Error bounds on the kinetic energy of ozonide

Ozonide, O₃⁻, lies in the yz plane, with z pointing from O along the bisector of its two equal bonds. It has O–O′ = 1.35 Å and ∠O′OO′ = 116°. Ĥ is the Coulomb Hamiltonian of 19 electrons (6 more are frozen) in 12 orbitals: 3a₁² 2b₂² 4a₁² 5a₁² 3b₂² 1b₁² 4b₂² 1a₂² 6a₁² 2b₁¹ of Hartree–Fock (ROHF) in aug-cc-pVDZ, and the 2 virtual combinations closest to the STO-3G space. Its rounded integrals define a finite-basis problem, not the continuum one. Energies are in mEh, with totals counted from E(ROHF) = −224.388 Eh. The spin-averaged Fock levels are 3a₁ −1330 (59% on O), 2b₂ −1049 (81% on O′), 4a₁ −785 (64% on O′), 5a₁ −452 (54% on O), 3b₂ −431 (64% on O′), 1b₁ −409 (59% on O′), 4b₂ −214 (99% on O′), 1a₂ −212 (100% on O′), 6a₁ −211 (83% on O′), 2b₁ 52 (61% on O), 7a₁ 643 (66% on O′) and 5b₂ 737 (56% on O′). Percentages are uncertified weights of orbitals on sets of like atoms and, below, of vectors in excitations i → a of the ROHF determinant (only the largest are listed).

ψ is the lowest of 2106 ²B₁ states (in C₂v), and A is the kinetic energy, ½Σp² over the 19 active electrons (in Eh). Operators are projected on these states. Atomic orbitals are the valence STO-3G functions, projected on the active orbitals and Löwdin-orthogonalized. Enclose ⟨A⟩ in ψ from the means E, a and standard deviations σ, Δ of Ĥ, A in trial states φ: configuration interaction truncated by excitation rank. A sharp floor under the second level may be used. Bounds are rounded outwards. Widths are taken from the printed bounds; other table entries, intermediate steps and diagnostics use unrounded values.

As an exception, ratios quoted in the text come from the printed numbers. Bounds on sin θ are rounded up, and the worst-case cos θ down.

The one-electron matrix of A has the rounded eigenvalues 1.99, 2.07, 2.27 (×2), 2.5, 2.51, 2.73, 2.93, 2.99, 3.02, 4.76, 5.06. Filling the unrounded ones from either end with 10 up spins and 9 down spins gives A₋ = 47.5 ≤ A ≤ A₊ = 59.9. Shell by shell, ROHF gives 2×2.730 (3a₁) + 2×2.869 (2b₂) + 2×3.316 (4a₁) + 2×2.269 (5a₁) + 2×2.532 (3b₂) + 2×1.998 (1b₁) + 2×2.463 (4b₂) + 2×2.271 (1a₂) + 2×2.493 (6a₁) + 2.982 (2b₁) ≈ 48.86. The determinant's Δ² = 2×0.803² (4a₁ → 7a₁) + 2×0.380² (3b₂ → 5b₂) + 2×0.362² (2b₂ → 5b₂) + 2×0.348² (3a₁ → 7a₁) + 2×0.207² (5a₁ → 7a₁) + 2×0.133² (4b₂ → 5b₂) + … ≈ 1.49², and its σ² = 477² is 10% 3b₂ 1b₁ → 2b₁ 5b₂, 10% 5a₁ 3b₂ → 7a₁ 5b₂ and 8.2% 3b₂² → 5b₂². The second ²B₁ level (68% 1b₁ → 2b₁), rounded down, is β = 135. A verified Cholesky factorization of Ĥ − β plus a rank-one term proves that only ψ lies below it (this step needs the whole matrix, and is not timed below).

Write ψ = φ cos θ + χ sin θ, with χ ⊥ φ. Any admixture of levels above β adds to the spread of φ's energy, so (Temple, Eckart) tan θ ≤ σ/(β − E), which for CISD is 149.2/(135 + 127.9): at worst, sin θ = 0.494 and cos θ = 0.8694. If B ⪰ 0 has mean b in φ, Cauchy–Schwarz gives ⟨B⟩ ≥ ⟨ψ|B|φ⟩²/b ≥ (b cos θ − Δ sin θ)²/b for a positive bracket (Weinhold). Here a = 49.15 and Δ = 1.665. For B = A − 47.5 the bracket is 1.65×0.8694 − 1.665×0.494 = 0.61, so ⟨A⟩ ≥ 47.5 + 0.61²/1.65 ≈ 47.7. For B = 59.9 − A the bracket is 10.75×0.8694 − 1.665×0.494 = 8.52, so ⟨A⟩ ≤ 59.9 − 8.52²/10.75 ≈ 53.2.

The same steps for each trial state, with the milliseconds taken to find it, give:
φ | dimension | ms | E | σ | a | Δ | sin θ ≤ | lower | upper
ROHF | 1 | <0.1 | 0.0 | 477 | 48.86 | 1.49 | 0.963 | A₋ | 59.7
CIS | 16 | 0.4 | −2.1 | 473 | 48.86 | 1.49 | 0.961 | A₋ | 59.7
CISD | 167 | 2 | −127.9 | 149 | 49.15 | 1.66 | 0.494 | 47.7 | 53.2
CISDT | 738 | 39 | −132.2 | 117 | 49.18 | 1.68 | 0.403 | 47.9 | 52.2
CISDTQ | 1651 | 470 | −136.6 | 18.5 | 49.21 | 1.71 | 0.0680 | 48.97 | 49.49

The ROHF value, 48.864, is first excluded by CISDTQ, and that proves that correlation in this space raises ⟨A⟩ by 0.10 to 0.63 Eh. The width at CISDTQ is 150% of 0.347, the distance from ROHF's 48.864 to the uncertified true 49.211.

Diagonalization (uncertified) gives E₀ = −136.69 and ⟨A⟩ = 49.211, and locates the slack. For some of the trial states, the table compares the bound on sin θ that an exact E₀ would allow with the true value, and then shows what the error χ is made of and how much it changes ⟨A⟩:
φ | E − E₀ | Eckart's √((E − E₀)/(β − E₀)) | true sin θ | χ | cosine of χ and (A − a)φ | linear term, sin 2θ ⟨χ, Aφ⟩ | ⟨A⟩ − a
CISD | 8.8 | 0.19 | 0.078 | 43% triples | 0.13 | 0.033 | 0.059
CISDT | 4.5 | 0.13 | 0.042 | 87% quadruples | 0.14 | 0.020 | 0.032
CISDTQ | 0.090 | 0.019 | 0.0051 | 95% 5-fold excitations | 0.044 | 0.00077 | 0.00099

At CISDT, the bound on sin θ is 9.6 times the truth: it allows for an error only 272 above E₀, while the root-mean-square excitation is 2810. For CISDT, (A − a)φ is 61% singles and χ mainly quadruples, and taking the two as parallel overstates the linear term 7.1-fold.

With CISDTQ's sin θ ≤ 0.0680, other observables are bounded too:
observable | range | ROHF | a | Δ | lower | upper
electric field gradient at O′, Σq(3x² − r²)/r⁵ over all other charges q, about that nucleus, averaged over the 2 such atoms (in a.u.) | [−4.1, 8.4] | −1.14 | −0.69 | 1.40 | −0.90 | −0.45
spin population of O′, n↑ − n↓ on that atom for the largest S_z, averaged over the 2 such atoms | [−1, 1.5] | 0.2 | 0.27 | 0.402 | 0.20 | 0.33

Varying O–O′, with new orbitals, CISDTQ gives:
O–O′ | β − E | σ | sin θ ≤ | range | a | Δ | lower | upper
1.20 Å | 402 | 10.5 | 0.0262 | [48.6, 63.5] | 50.07 | 1.84 | 49.97 | 50.18
1.35 Å | 272 | 18.5 | 0.0680 | [47.5, 59.9] | 49.21 | 1.71 | 48.97 | 49.49
1.60 Å | 132 | 35.4 | 0.260 | [46.86, 55.88] | 48.70 | 1.37 | 47.95 | 49.85
1.80 Å | 65 | 47.2 | 0.586 | [46.71, 54.2] | 48.63 | 1.17 | 47.10 | 51.57
2.20 Å | 7 | 46.9 | 0.989 | [46.88, 52.76] | 49.32 | 0.833 | A₋ | A₊